Critical couplings of the Woods–Saxon well of radius 12 in four dimensions, from Birman–Schwinger traces

In the continuum in four dimensions, H = −∇² − g v(r) (ħ = 1, mass ½), with v(r) = 1/(1 + e^(r − 12)). Bound states with ℓ = 0 appear at couplings g₁ < g₂ < …. Bound the first two from the sums Tₙ = Σⱼ gⱼ⁻ⁿ, then repeat for ℓ = 1 and for ℓ = 2.

Bounds are rounded outwards (lower ones down, upper ones up). Percentages come from the printed numbers.

At zero energy the radial function is f, with f″ + 3f′/r = −g v f and f(0) = 1. It decays when the Jost function D(g) = f(∞) vanishes. Expanding f = Σ(−g)ⁿfₙ gives f₀ = 1 and fₙ₊₁(r) = ∫₀^r s v(s) [1 − (s/r)²] fₙ(s) ds/2, and these nested integrals were enclosed with piecewise Taylor polynomials in 0.7 s. With D = Σ(−g)ⁿdₙ:

d₁ = ∫ r v dr/2 ≈ 36.82246
d₂ ≈ 357.5002, d₃ ≈ 1588.563, d₄ ≈ 4047.224, d₅ ≈ 6689.181, d₆ ≈ 7755.785

Decimals are shown rounded, and later steps use unrounded values. D is the determinant Π(1 − g/gⱼ) of a positive kernel, so T₁ = d₁, T₂ = d₁T₁ − 2d₂, and so on by Newton's identities:

T₂ ≈ 1355.89385 − 715.00044 ≈ 640.89341
T₃ ≈ 23599.2745 − 13164.0390 + 4765.6888 ≈ 15200.924
T₄ ≈ 559735.49 − 229119.54 + 58494.801 − 16188.897 ≈ 372921.85
T₅ ≈ 9200084.4, T₆ ≈ 2.2720369×10⁸

Positivity means Tₙ^(−1/n) < g₁ < Tₙ₋₁/Tₙ. By Bonferroni's inequalities, the first zero of D cut off at order n is a lower bound for odd n and an upper one for even n. A validated node count gives 0.0404826095 < g₁ < 0.0404826096, and brackets give each printed bound's relative error, from the middle of that interval.

n | Tₙ^(−1/n) | Tₙ₋₁/Tₙ | zero at order n
1 | 0.0271 (33%) | none | 0.0271 (33%)
2 | 0.03950 (2.4%) | 0.0575 (42%) | none
3 | 0.04036 (0.30%) | 0.0422 (4.2%) | 0.03983 (1.6%)
4 | 0.040466 (0.041%) | 0.04077 (0.71%) | 0.040531 (0.12%)
5 | 0.0404801 (0.0062%) | 0.040535 (0.13%) | 0.0404803 (0.0057%)
6 | 0.04048219 (0.0010%) | 0.040493 (0.026%) | 0.040482689 (0.00020%)

Four traces also define a 2×2 Ritz problem, (T₁ − gT₂)(T₃ − gT₄) = (T₂ − gT₃)², or g² − 0.5027976g + 0.01877631 = 0. Its roots G₁ ≈ 0.0406263 and G₂ ≈ 0.46217 give g₁ ≤ 0.04063, 1.9 times closer than T₃/T₄, and g₂ ≤ 0.463. Taking G₂⁻⁴ ≈ 21.9 out of T₄ raises that trace's bound from 0.04046649 to g₁ ≥ 0.04046708, which removes 3.7% of its error. Taking G₁⁻² ≈ 605.88 out of T₂ gives g₂ ≥ 0.168, which is 18% below the node count's g₂ ≈ 0.20437.

For ℓ = 1, the kernel is [1 − (s/r)⁴]/4:
d₁ = ∫ r v dr/4 ≈ 18.41123
d₂ ≈ 118.1372, d₃ ≈ 389.5934, d₄ ≈ 785.6093
T₂ ≈ 338.97346 − 236.27433 ≈ 102.6991
T₃ ≈ 1890.81752 − 2175.05077 + 1168.78035 ≈ 884.5471
T₄ ≈ 16285.602 − 12132.584 + 7172.895 − 3142.437 ≈ 8183.476
Then g² − 1.031258g + 0.09891854 = 0, so 0.10514 ≤ g₁ ≤ 0.1071 and, from T₂, 0.254 ≤ g₂ ≤ 0.925.

For ℓ = 2, the kernel is [1 − (s/r)⁶]/6:
d₁ = ∫ r v dr/6 ≈ 12.27415
d₂ ≈ 58.69550, d₃ ≈ 153.5680, d₄ ≈ 255.7712
T₂ ≈ 150.65487 − 117.39099 ≈ 33.26388
T₃ ≈ 408.2860 − 720.4376 + 460.7039 ≈ 148.5523
T₄ ≈ 1823.3543 − 1952.4399 + 1884.9171 − 1023.0848 ≈ 732.7467
Then g² − 1.757183g + 0.3108437 = 0, so 0.1922 ≤ g₁ ≤ 0.1996 and, from T₃, 0.353 ≤ g₂ ≤ 1.56.

In these two cases node counts give g₁ ≈ 0.10541 and 0.19350, and g₂ ≈ 0.33507 and 0.48892, so g₂/g₁ goes from 5.05 to 3.18 and 2.53. Bargmann's 1/T₁ now falls short of g₁ by 48% and 58%, and T₂^(−1/2) by 6.4% and 10%. These intervals don't order the second ℓ = 0 level and the first ℓ = 2 level, which the node count puts at g ≈ 0.20437 and 0.19350.